A few dressed operators in place of all of T1 and T2: 8 electrons in 7 orbitals of acetyl fluoride with its C1–C2 bond stretched to 3.10 Å

Acetyl fluoride (C₂H₃FO, SMILES CC(=O)F, with its heavy atoms numbered from the left), with its C1–C2 bond stretched from 1.48 to 3.10 Å. Bond lengths in Å: C2–O 1.18; C2–F 1.37. We keep 8 electrons in 7 localized RHF/6-31G orbitals, and freeze the other 24. Filled in the mean field: 1 = σ(C2–F), 2 = sp(O), 3 = π(C2–O), 4 = σ(C1–C2). Empty: 5 = σ*(C1–C2), 6 = π*(C2–O), 7 = σ*(C2–F).

H = Σ h_pq E_pq + ½ Σ (pq|rs)(E_pq E_rs − δ_qr E_ps), where E_pq = a_p†a_q + b_p†b_q, and a and b annihilate up and down electrons. Our bounds are for this finite model, defined by these rounded integrals, with h_pq = h_qp, (pq|rs) = (qp|rs) = (rs|pq) and all others zero. Repulsion integrals under 12 were replaced by their mean field. All energies are in millihartree.
h11 = −3819, h22 = −3852, h33 = −3584, h44 = −2763, h55 = −2058, h66 = −3170, h77 = −2920, h12 = 21, h14 = −300, h15 = −183, h17 = −180, h24 = 41, h25 = 82, h27 = 32, h36 = 149, h45 = 602, h47 = −81, h57 = −43
(11|11) = 874, (11|22) = 253, (11|33) = 326, (11|44) = 352, (11|55) = 273, (11|66) = 428, (11|77) = 663, (22|22) = 882, (22|33) = 611, (22|44) = 241, (22|55) = 214, (22|66) = 466, (22|77) = 341, (33|33) = 608, (33|44) = 318, (33|55) = 245, (33|66) = 519, (33|77) = 409, (44|44) = 489, (44|55) = 376, (44|66) = 409, (44|77) = 401, (55|55) = 444, (55|66) = 286, (55|77) = 288, (66|66) = 558, (66|77) = 496, (77|77) = 628
(14|14) = 18, (15|15) = 26, (16|16) = 12, (17|17) = 166, (23|23) = 74, (26|26) = 45, (27|27) = 16, (34|34) = 15, (36|36) = 152, (45|45) = 136, (46|46) = 46, (47|47) = 30, (56|56) = 17, (57|57) = 25, (67|67) = 28
(11|14) = 62, (11|15) = 95, (11|17) = −136, (11|27) = −16, (11|36) = 80, (11|45) = −100, (11|47) = 46, (11|57) = −75, (22|15) = 15, (22|17) = 41, (22|25) = −44, (22|36) = −201, (22|45) = −56, (22|57) = 47, (33|14) = 17, (33|15) = 16, (33|17) = 61, (33|24) = −12, (33|25) = −19, (33|36) = −107, (33|45) = −91, (33|57) = 33, (44|14) = 15, (44|17) = 64, (44|36) = 85, (44|45) = −107, (44|47) = −12, (55|15) = −30, (55|17) = 22, (55|25) = 14, (55|36) = 34, (55|45) = 40, (66|14) = 33, (66|15) = 19, (66|17) = 72, (66|24) = −14, (66|36) = 19, (66|45) = −136, (66|57) = 12, (77|14) = 48, (77|15) = 58, (77|24) = −12, (77|36) = 70, (77|45) = −132, (77|47) = 21, (77|57) = −28
(14|36) = 13, (14|45) = −26, (14|47) = 17, (14|57) = −12, (15|17) = −42, (15|45) = −23, (16|46) = 12, (16|67) = 14, (17|36) = 20, (17|45) = −33, (17|57) = 35, (23|26) = −55, (25|36) = 14, (34|46) = 26, (34|56) = −15, (35|46) = −14, (36|45) = −41, (36|57) = −19, (37|67) = 13, (46|56) = −26, (46|67) = 16, (47|57) = −20

Can we bound the energy E of the lowest singlet to within 2 with a few well-chosen sums of cubic operators? The variational 2-RDM (two-electron reduced density matrix) lower bound, or bootstrap, is a semidefinite program. Its unknowns are the one- and two-body moments (expectation values), and it minimizes ⟨H⟩ under conditions that the true state meets. The moments that it finds, the minimizer, need not be those of any state. They can be taken real, and averaged over spin rotations and the changes of orbitals' signs that leave H unchanged. We start with the sum rules ⟨N⟩ = 8, ⟨E_pq N⟩ = 8⟨E_pq⟩ and ⟨S²⟩ = 0, and with ⟨O†O⟩ ≥ 0 for every O that removes two electrons (the P condition), adds two (Q) or moves one (G). The three-index conditions T1 and T2 are large, so we impose them only on a few chosen operators, such as eigenvectors of their matrices at the current minimizer. Each can give a separate inequality, or a row of a small matrix, which covers their combinations too. At each step we try further conditions, shortlist them by their results, and from that list keep the cheapest that meets the target, or else the cheapest that gains at least nine tenths as much as the best.

For orbital 1, say, α1 = a1†a1, β1 = b1†b1, α1′ = 1 − α1, n1 = E11, m1 = 2 − n1, S1 is its spin, and d1 projects on double occupation. A configuration lists the number of electrons in each orbital. The upper bound comes from a trial state, here the lowest singlet eigenvector, at −17087.81. Its main configurations, with their weights rounded down, are 2222000 83.9%, 2220200 6.3%, 2221100 2.5%, 2202020 2.4%, 2211110 1.4%, 1221200 0.68%. Numbers are computed in floating point unless they are called proved. Proved bounds are rounded outwards. Unproved energies and gains can be off by 1 in their last digit, as we round them so that they add up. Working uses the printed numbers, an expectation value given without working uses the unrounded moments, and a 0 may be a small number rounded.

Step 1. P, Q and G give −17097.50, which leaves a gap of 9.69. We show a few of the moments, rounded, in units of 10⁻⁴. We mostly pick ones that differ a lot from the trial state's, or that a test below depends on.
moment | meaning | trial state | minimizer
d6 | π*(C2–O) doubly occupied | 310 | 405
m1n6 | holes in σ(C2–F) times electrons in π*(C2–O) | 29 | 256
n5n6 | electrons in σ*(C1–C2) times electrons in π*(C2–O) | 349 | 651
n6n7 | electrons in π*(C2–O) times electrons in σ*(C2–F) | 15 | 200
E63² | a pair from π(C2–O) to π*(C2–O) | −3328 | −3581
E71² | a pair from σ(C2–F) to σ*(C2–F) | −1430 | −1624
E43E65 | electrons from π(C2–O) to σ(C1–C2) and from σ*(C1–C2) to π*(C2–O) | 887 | 956
Against the trial state, the minimizer changes the terms of H that move no electrons by +13.7. Among the others, it saves most on moving a pair from π(C2–O) to π*(C2–O) (−3.8), then a pair from σ(C2–F) to σ*(C2–F) (−3.2), then a pair from σ(C1–C2) to π*(C2–O) (−2.9).
With K = n5 + n6 + n7 electrons excited, ⟨K(K − 1)⟩/⟨K⟩ would be 1 for double excitations alone. It is 1.03 in the trial state and 1.46 in the minimizer, whose excitations come in larger bunches.

Erdahl's T1 condition is ⟨O†O + OO†⟩ ≥ 0 for any sum O of products of three annihilators. The three-body terms cancel. T2 is like T1, but for products of a creator followed by two annihilators.
We count one eigenvector for each spin multiplet, and mark the quartets with a star. T1's lowest eigenvalues are −109, −107, −93, −93, −73, −70, −66, −57, −52, −48, −43. T2's lowest eigenvalues are −188, −184, −173, −167, −154, −143, −140, −138, −131, −123, −122.

To find the numbered tests, we scan thousands of simple three-index inequalities at the minimizer, and pick a few that it breaks, favouring short ones with a large estimated gain.

(1) This tests the amplitude for moving two electrons from π(C2–O) and σ*(C1–C2) to σ(C1–C2) and π*(C2–O) with the T2 operators u = b6†a3a6 and v = b5†a4a6, writing (u,v) for ⟨u†v + vu†⟩.
(u,u) = ⟨α3α6β6′ + α3′α6′β6⟩ = ⟨½ n6 − d6 + ⅔ S3·S6⟩ = ½(952) − 405 + ⅔(−84) = 15
(v,v) = ⟨α4β5′α6 + α4′β5α6′⟩ = ⟨½ n6 + ¼ m4n5 − ¼ m4n6 − ¼ n5n6 + ⅓ S4·S5 + ⅓ S4·S6 + ⅓ S5·S6⟩ = ½(952) + ¼(3560) − ¼(642) − ¼(651) + ⅓(−234) + ⅓(43) + ⅓(−66) ≈ 957
(u,v) = ⟨−a4†b6†b5a3⟩ = ⟨−⅓ E43E65 − ⅙ E63E45⟩ = −⅓(956) − ⅙(−338) ≈ −262
For O = 4u + v, (O,O) = 16(15) + 957 + 8(−262) = −899, which is impossible. The trial state gives 140.

T2′ extends T2 by letting each of its two squares add its own single annihilators, on any of the same orbitals, to O. Three sets in braces give the orbitals for each of O's three factors. Eigenvectors halfway to the trial state are taken at the mean of its moments and the minimizer's. Hastings's perturbative operators are [T, a_p] for empty p and [T†, a_p] for filled p, where T = ½ Σ (pi|qj) E_pi E_qj/(ε_i + ε_j − ε_p − ε_q), over filled i, j and empty p, q, has the double excitations of first-order perturbation theory, and ε is the diagonal of the Fock matrix.
A condition's cost is its number of Lagrange multipliers: one for an equation or inequality, and r(r + 1)/2 for each spin block with r rows, which makes 3724 for P, Q and G. Its gain is the rise in the bound when we add it and solve again.
To search for good orbitals for a type of condition, we estimate the gains of many choices, solve with up to three of the most promising, and list the best. Other candidates may just take the orbitals of a numbered test. In all we solve with 14 conditions, and list 12.
condition | cost | gain
lowest T2 eigenvector | 1 | 2.22
(1) alone | 1 | 0.82
9 lowest T1 eigenvectors as separate inequalities | 9 | 3.26
9 lowest T2 eigenvectors as separate inequalities | 9 | 3.46
9 lowest T2 eigenvectors halfway to the trial state as one matrix | 37 | 4.16
9 lowest T1 eigenvectors as one matrix | 45 | 3.67
9 lowest T1 eigenvectors halfway to the trial state as one matrix | 45 | 4.04
9 lowest T2 eigenvectors as one matrix | 45 | 3.62
18 lowest T1 eigenvectors as one matrix | 139 | 4.24
T2′ on the commutators [H, a_p] | 231 | 0.00
T2′ on the perturbative operators | 231 | 0.15
T1 on {3,6}{3,4,6}{3,5,6,7} | 281 | 2.40
We keep the 9 lowest T2 eigenvectors halfway to the trial state as one matrix, and the gap falls to 5.53.

Step 2.
moment | meaning | trial state | minimizer
m3n7 | holes in π(C2–O) times electrons in σ*(C2–F) | 15 | 153
n5n7 | electrons in σ*(C1–C2) times electrons in σ*(C2–F) | 52 | 173
n6n7 | electrons in π*(C2–O) times electrons in σ*(C2–F) | 15 | 169
E51n5 | an electron from σ(C2–F) to σ*(C1–C2), times electrons in σ*(C1–C2) | 158 | 215
E63E54 | electrons from π(C2–O) to π*(C2–O) and from σ(C1–C2) to σ*(C1–C2) | 1074 | 1318
⟨K(K − 1)⟩/⟨K⟩ is 1.29, against 1.03 in the trial state.

T1's lowest eigenvalues are −58, −51, −49, −48, −43, −39, −36, −34, −31, −25, −24. T2's lowest eigenvalues are −86, −82, −79, −77, −73, −71, −69, −66, −66, −63, −63. The lowest eigenvector of T2 begins 0.34 a4†a5b4 − 0.34 b5†b5b4 + 0.32 b4†b5b4 + 0.25 a5†b5a5 − 0.23 a7†a5b4. These terms carry 45% of its weight, and on their own give ⟨O†O + OO†⟩ = 1215, so the small terms are what makes it negative.

(2) This tests the amplitude for moving an electron from σ(C2–F) to σ*(C1–C2) with the T2 operators u = b5†a1a7, v = b7†a1a7 and w = b5†a5a7.
(u,u) = ⟨α1β5′α7 + α1′β5α7′⟩ = ⟨½ n7 + ¼ m1n5 − ¼ m1n7 − ¼ n5n7 + ⅓ S1·S5 + ⅓ S1·S7 + ⅓ S5·S7⟩ = ½(173) + ¼(344) − ¼(313) − ¼(173) + ⅓(−13) + ⅓(−14) + ⅓(−14) ≈ 37
(v,v) = ⟨α1α7β7′ + α1′α7′β7⟩ = ⟨½ n7 − d7 + ⅔ S1·S7⟩ = ½(173) − 75 + ⅔(−14) ≈ 2.2
(w,w) = ⟨α5β5′α7 + α5′β5α7′⟩ = ⟨½ n5 − d5 + ⅔ S5·S7⟩ = ½(2016) − 760 + ⅔(−14) ≈ 239
(u,v) = ⟨b7†b5α1′ − b7†b5α7⟩ = ⟨−½ E75n7 + ⅓ E75m1 − ⅙ E71E15⟩ = −½(−17) + ⅓(−69) − ⅙(0) = −14.5
(u,w) = ⟨−a5†a1β5 + a5†a1α7⟩ = ⟨−½ E51n5 + ⅙ E51n7 − ⅙ E71E57⟩ = −½(215) + ⅙(−8) − ⅙(3) ≈ −109
(v,w) = ⟨−a5†b7†b5a1⟩ = ⟨−⅙ E71n5 − ⅓ E51E75⟩ = −⅙(173) − ⅓(−85) = −0.5
For O = 5u + 4v + 2w, (O,O) = 25(37) + 16(2.2) + 4(239) + 40(−14.5) + 20(−109) + 16(−0.5) ≈ −852, which is impossible. The trial state gives 361. Mixing in 852/1213 ≈ 70% of the trial state would repair it, so alone it can close at most that much of the gap.

We solve with 11 conditions, and list 10.
condition | cost | gain
lowest T2 eigenvector | 1 | 0.52
(2) alone | 1 | 0.12
9 lowest T1 eigenvectors as separate inequalities | 9 | 0.95
9 lowest T2 eigenvectors as separate inequalities | 9 | 1.02
18 lowest T1 eigenvectors as separate inequalities | 18 | 1.01
9 lowest T1 eigenvectors as one matrix | 45 | 1.19
9 lowest T1 eigenvectors halfway to the trial state as one matrix | 45 | 1.37
9 lowest T2 eigenvectors as one matrix | 45 | 1.20
T1 on {1,4}{5,7}{1,5,7} | 115 | 0.64
9 lowest T2 eigenvectors in one matrix with those kept | 154 | 1.47
We keep the 9 lowest T1 eigenvectors halfway to the trial state as one matrix, and the gap falls to 4.16.

Step 3.
moment | meaning | trial state | minimizer
m1m3 | holes in σ(C2–F) times holes in π(C2–O) | 26 | 199
m1n6 | holes in σ(C2–F) times electrons in π*(C2–O) | 29 | 211
m1n7 | holes in σ(C2–F) times electrons in σ*(C2–F) | 249 | 297
n5n7 | electrons in σ*(C1–C2) times electrons in σ*(C2–F) | 52 | 155
E53E64 | electrons from π(C2–O) to σ*(C1–C2) and from σ(C1–C2) to π*(C2–O) | 1204 | 1442
⟨K(K − 1)⟩/⟨K⟩ is 1.25, against 1.03 in the trial state.

T1's lowest eigenvalues are −46, −39, −36, −35, −33, −29, −24, −23, −23, −21, −19*. T2's lowest eigenvalues are −68, −63, −62, −60, −56, −56, −54, −52, −48, −47, −46. The lowest eigenvector of T2 begins 0.35 a4†b6a3 + 0.27 a6†a7b6 − 0.27 a5†b6a3 + 0.22 b6†b7b6 − 0.21 b5†b6b3. These terms carry 36% of its weight, and on their own give ⟨O†O + OO†⟩ = 64.

(3) This tests the amplitude for moving an electron from σ(C2–F) to σ(C1–C2) with the T2 operators u = b5†a1a7, v = b5†a4a7 and w = b7†a1a5.
(u,u) = ⟨α1β5′α7 + α1′β5α7′⟩ = ⟨½ n7 + ¼ m1n5 − ¼ m1n7 − ¼ n5n7 + ⅓ S1·S5 + ⅓ S1·S7 + ⅓ S5·S7⟩ = 32
(v,v) = ⟨α4β5′α7 + α4′β5α7′⟩ = ⟨½ n7 + ¼ m4n5 − ¼ m4n7 − ¼ n5n7 + ⅓ S4·S5 + ⅓ S4·S7 + ⅓ S5·S7⟩ = 775
(w,w) = ⟨α1α5β7′ + α1′α5′β7⟩ = ⟨½ n5 − ¼ m1n5 + ¼ m1n7 − ¼ n5n7 + ⅓ S1·S5 + ⅓ S1·S7 + ⅓ S5·S7⟩ = 965
(u,v) = ⟨−a4†a1β5 + a4†a1α7⟩ = ⟨−⅓ E41n5 + ⅙ E41n7 − ⅙ E51E45 − ⅙ E71E47⟩ = −185
(u,w) = ⟨−a7†b7†b5a5⟩ = ⟨−½ E75²⟩ = −77
(v,w) = 0
For O = 12u + 3v + w, (O,O) = 144(32) + 9(775) + 965 + 72(−185) + 24(−77) + 6(0) = −2620, which is impossible. The trial state gives 927. So alone it can close at most 2620/3547 ≈ 74% of the gap.

We solve with 12 conditions, and list 10.
condition | cost | gain
(3) alone | 1 | 0.08
9 lowest T1 eigenvectors as separate inequalities | 9 | 0.45
9 lowest T2 eigenvectors as separate inequalities | 9 | 0.54
18 lowest T2 eigenvectors as separate inequalities | 18 | 0.63
9 lowest T1 eigenvectors halfway to the trial state as one matrix | 37 | 0.63
9 lowest T1 eigenvectors as one matrix | 45 | 0.53
9 lowest T2 eigenvectors as one matrix | 45 | 0.61
9 lowest T2 eigenvectors in one matrix with those kept | 154 | 0.73
9 lowest T1 eigenvectors in one matrix with those kept | 171 | 0.73
T2 on {1,5,7}†{7}{1,4,5} | 216 | 0.27
We keep the 9 lowest T2 eigenvectors in one matrix with those kept, and the gap falls to 3.43.

Step 4.
moment | meaning | trial state | minimizer
m1n5 | holes in σ(C2–F) times electrons in σ*(C1–C2) | 241 | 295
m1n7 | holes in σ(C2–F) times electrons in σ*(C2–F) | 249 | 286
S3·S4 | spin correlation of π(C2–O) and σ(C1–C2) | −113 | −151
S5·S6 | spin correlation of σ*(C1–C2) and π*(C2–O) | −114 | −145
E53E64 | electrons from π(C2–O) to σ*(C1–C2) and from σ(C1–C2) to π*(C2–O) | 1204 | 1376
Against the trial state, the minimizer changes the terms of H that move no electrons by +5.5. Among the others, it saves most on moving two electrons from π(C2–O) and σ(C1–C2) to σ*(C1–C2) and π*(C2–O) (−1.5), then an electron from π(C2–O) to π*(C2–O) (−1.1), then a pair from σ(C2–F) to σ*(C2–F) (−1.0).

T1's lowest eigenvalues are −20, −20, −17, −16, −14, −14, −13, −12, −10, −9.6, −8.8*. T2's lowest eigenvalues are −31, −27, −27, −26, −25, −25, −25, −24, −22, −21, −21. The lowest eigenvector of T2 begins 0.47 a7†b7a6 + 0.32 a7†b7a3 + 0.28 b3†b7b1 + 0.24 a3†a7b1 − 0.24 a7†a7b6. These terms carry 52% of its weight, and on their own give ⟨O†O + OO†⟩ = 6.

(4) This tests the amplitude for moving two electrons from σ(C2–F) and σ*(C1–C2) to π(C2–O) and π*(C2–O) with the T1 operators u = a1a5a7, v = a1a4a5 and w = a3a6a7.
(u,u) = ⟨α1α5α7 + α1′α5′α7′⟩ = ⟨½ m1 − ¼ m1n5 − ¼ m1n7 + ¼ n5n7 + ⅓ S1·S5 + ⅓ S1·S7 + ⅓ S5·S7⟩ = −5, which is already impossible
(v,v) = ⟨α1α4α5 + α1′α4′α5′⟩ = ⟨½ n5 + ¼ m1m4 − ¼ m1n5 − ¼ m4n5 + ⅓ S1·S4 + ⅓ S1·S5 + ⅓ S4·S5⟩ = 51
(w,w) = ⟨α3α6α7 + α3′α6′α7′⟩ = ⟨½ m3 − ¼ m3n6 − ¼ m3n7 + ¼ n6n7 + ⅓ S3·S6 + ⅓ S3·S7 + ⅓ S6·S7⟩ = 51
(u,v) = ⟨a7†a4α1′ − a7†a4α5⟩ = ⟨⅙ E74m1 − ⅙ E74n5 + ⅙ E71E14 + ⅙ E54E75⟩ = 8
(u,w) = ⟨a3†a6†a5a1⟩ = ⟨⅙ E31E65 − ⅙ E61E35⟩ = 12
(v,w) = 0
For O = 6u − v − w, (O,O) = 36(−5) + 51 + 51 − 12(8) − 12(12) + 2(0) = −318, which is impossible. The trial state gives 81. So alone it can close at most 318/399 ≈ 80% of the gap.

We solve with 12 conditions, and list 10.
condition | cost | gain
lowest T1 eigenvector | 1 | 0.09
(4) alone | 1 | 0.04
9 lowest T1 eigenvectors as separate inequalities | 9 | 0.29
9 lowest T2 eigenvectors as separate inequalities | 9 | 0.35
9 lowest T1 eigenvectors as one matrix | 45 | 0.36
9 lowest T2 eigenvectors as one matrix | 45 | 0.45
18 lowest T2 eigenvectors as one matrix | 139 | 0.60
9 lowest T1 eigenvectors in one matrix with those kept | 171 | 0.46
T1 on {1,5}{1,7}{2,4,5,7} | 281 | 0.13
9 lowest T2 eigenvectors in one matrix with those kept | 352 | 0.64
We keep the 18 lowest T2 eigenvectors as one matrix, and the gap falls to 2.83.

Step 5.
moment | meaning | trial state | minimizer
d7 | σ*(C2–F) doubly occupied | 54 | 63
m1n6 | holes in σ(C2–F) times electrons in π*(C2–O) | 29 | 79
S3·S5 | spin correlation of π(C2–O) and σ*(C1–C2) | 4 | 16
E71² | a pair from σ(C2–F) to σ*(C2–F) | −1430 | −1479
E75m1 | an electron from σ*(C1–C2) to σ*(C2–F), times holes in σ(C2–F) | −70 | −82

T1's lowest eigenvalues are −13, −11, −10, −9.3, −9.0, −8.6, −7.6, −7.2, −6.6, −6.3, −5.0. T2's lowest eigenvalues are −26, −20, −19, −19, −18, −16, −15, −15, −15, −15*, −14. The lowest eigenvector of T2 begins 0.52 a3†a5b3 − 0.27 a3†b5a3 + 0.25 b3†b5b3 − 0.24 a3†a7b3 − 0.22 a7†b5a5. These terms carry 51% of its weight, and on their own give ⟨O†O + OO†⟩ = 82.

(5) This tests the amplitude for moving two electrons from σ(C2–F) and σ(C1–C2) to σ*(C1–C2) with the T2 operators u = b7†a1a7, v = b5†a1a7 and w = b4†a5a7.
(u,u) = ⟨α1α7β7′ + α1′α7′β7⟩ = ⟨½ n7 − d7 + ⅔ S1·S7⟩ = 4
(v,v) = ⟨α1β5′α7 + α1′β5α7′⟩ = ⟨½ n7 + ¼ m1n5 − ¼ m1n7 − ¼ n5n7 + ⅓ S1·S5 + ⅓ S1·S7 + ⅓ S5·S7⟩ = 43
(w,w) = ⟨β4′α5α7 + β4α5′α7′⟩ = ⟨1 − ½ m4 − ½ n5 − ½ n7 + ¼ m4n5 + ¼ m4n7 + ¼ n5n7 + ⅓ S4·S5 + ⅓ S4·S7 + ⅓ S5·S7⟩ = 8744
(u,v) = ⟨b7†b5α1′ − b7†b5α7⟩ = ⟨−½ E75n7 + ⅓ E75m1 − ⅙ E71E15⟩ = −11
(u,w) = ⟨−a5†b7†b4a1⟩ = ⟨−⅓ E51E74 − ⅙ E71E54⟩ = 42
(v,w) = ⟨−a5†b5†b4a1⟩ = ⟨−½ E51E54⟩ = −589
For O = 17u + 16v + w, (O,O) = 289(4) + 256(43) + 8744 + 544(−11) + 34(42) + 32(−589) = −2496, which is impossible. The trial state gives 919. So alone it can close at most 2496/3415 ≈ 73% of the gap.

We solve with 12 conditions, and list 10.
condition | cost | gain
lowest T1 eigenvector | 1 | 0.05
(5) alone | 1 | 0.03
9 lowest T1 eigenvectors as separate inequalities | 9 | 0.17
9 lowest T2 eigenvectors as separate inequalities | 9 | 0.27
9 lowest T2 eigenvectors halfway to the trial state as one matrix | 37 | 0.44
9 lowest T1 eigenvectors as one matrix | 45 | 0.28
9 lowest T2 eigenvectors as one matrix | 45 | 0.31
T2 on {1,7}†{1,5}{5,7} | 126 | 0.05
9 lowest T1 eigenvectors in one matrix with those kept | 171 | 0.36
9 lowest T2 eigenvectors in one matrix with those kept | 909 | 0.68
We keep the 9 lowest T2 eigenvectors in one matrix with those kept, and the gap falls to 2.15.

Step 6. The unit is now 10⁻⁵.
moment | meaning | trial state | minimizer
m1n6 | holes in σ(C2–F) times electrons in π*(C2–O) | 293 | 619
m1n7 | holes in σ(C2–F) times electrons in σ*(C2–F) | 2494 | 2667
n6n7 | electrons in π*(C2–O) times electrons in σ*(C2–F) | 153 | 481
E71² | a pair from σ(C2–F) to σ*(C2–F) | −14302 | −14661
E51E14 | electrons from σ(C2–F) to σ*(C1–C2) and from σ(C1–C2) to σ(C2–F) | 442 | 546

T1's lowest eigenvalues are −92, −68, −65, −58, −57, −50, −40, −35*, −33, −28, −27. T2's lowest eigenvalues are −141, −141, −130, −121, −118, −115, −109, −105, −101*, −99, −96.

(6) This tests the amplitude for moving an electron from sp(O) to σ*(C1–C2) with the T1 operators u = a1a4a7, v = a1a5a7 and w = a1a2a7.
(u,u) = ⟨α1α4α7 + α1′α4′α7′⟩ = ⟨½ n7 + ¼ m1m4 − ¼ m1n7 − ¼ m4n7 + ⅓ S1·S4 + ⅓ S1·S7 + ⅓ S4·S7⟩ = −12, which is already impossible
(v,v) = ⟨α1α5α7 + α1′α5′α7′⟩ = ⟨½ m1 − ¼ m1n5 − ¼ m1n7 + ¼ n5n7 + ⅓ S1·S5 + ⅓ S1·S7 + ⅓ S5·S7⟩ = 22
(w,w) = ⟨α1α2α7 + α1′α2′α7′⟩ = ⟨½ n7 + ¼ m1m2 − ¼ m1n7 − ¼ m2n7 + ⅓ S1·S2 + ⅓ S1·S7 + ⅓ S2·S7⟩ = 29
(u,v) = ⟨−a5†a4α1′ + a5†a4α7⟩ = ⟨−⅙ E54m1 + ⅙ E54n7 − ⅙ E51E14 − ⅙ E74E57⟩ = −17
(u,w) = ⟨−a4†a2α1′ + a4†a2α7⟩ = ⟨−⅙ E42m1 + ⅙ E42n7 − ⅙ E41E12 − ⅙ E72E47⟩ = 2
(v,w) = ⟨−a5†a2α1′ + a5†a2α7⟩ = ⟨−⅙ E52m1 + ⅙ E52n7 − ⅙ E51E12 − ⅙ E72E57⟩ = −37
For O = 2u + 2v + w, (O,O) = 4(−12) + 4(22) + 29 + 8(−17) + 4(2) + 4(−37) = −207, which is impossible. The trial state gives 85. So alone it can close at most 207/292 ≈ 71% of the gap.

We solve with 12 conditions, and list 10.
condition | cost | gain
lowest T1 eigenvector | 1 | 0.06
(6) alone | 1 | 0.01
9 lowest T1 eigenvectors as separate inequalities | 9 | 0.19
9 lowest T2 eigenvectors as separate inequalities | 9 | 0.20
9 lowest T2 eigenvectors halfway to the trial state as one matrix | 31 | 0.32
9 lowest T1 eigenvectors as one matrix | 37 | 0.27
9 lowest T2 eigenvectors as one matrix | 37 | 0.22
9 lowest T1 eigenvectors in one matrix with those kept | 154 | 0.32
T2 on {1,2,4,5,7}†{7}{1,5} | 265 | 0.05
9 lowest T2 eigenvectors in one matrix with those kept | 1285 | 0.36
We keep the 9 lowest T2 eigenvectors as separate inequalities, and the gap falls to 1.95.

These six additions cost 1293, and meet the target. Leaving out each addition in turn would lose 0.00, 0.16, 0.00, 0.00, 0.87 and 0.20. So step 3's addition, the costliest that the target can spare, could now be dropped, which would save 154 and leave a gap of 1.95. For comparison, P, Q and G would leave 2.24 with all of T1 at a cost of 6958, or 0.21 with all of T2′ at a cost of 74781.

For the conditions that we kept, the Lagrange multipliers write H as a constant plus terms with nonnegative expectation values (a sum-of-squares certificate, too long to print). Rounding them and the trial state, checking in exact arithmetic and rounding the result outwards proves −17089.77 ≤ E ≤ −17087.81.
Evaluating the certificate in the trial state shows where the remaining gap is, rounded so as to add up: 0.11 in P, 0.29 in Q, 0.43 in G, 0.15 in step 2's addition, 0.82 in step 5's addition and 0.15 in step 6's addition. The other conditions have under 0.01 each.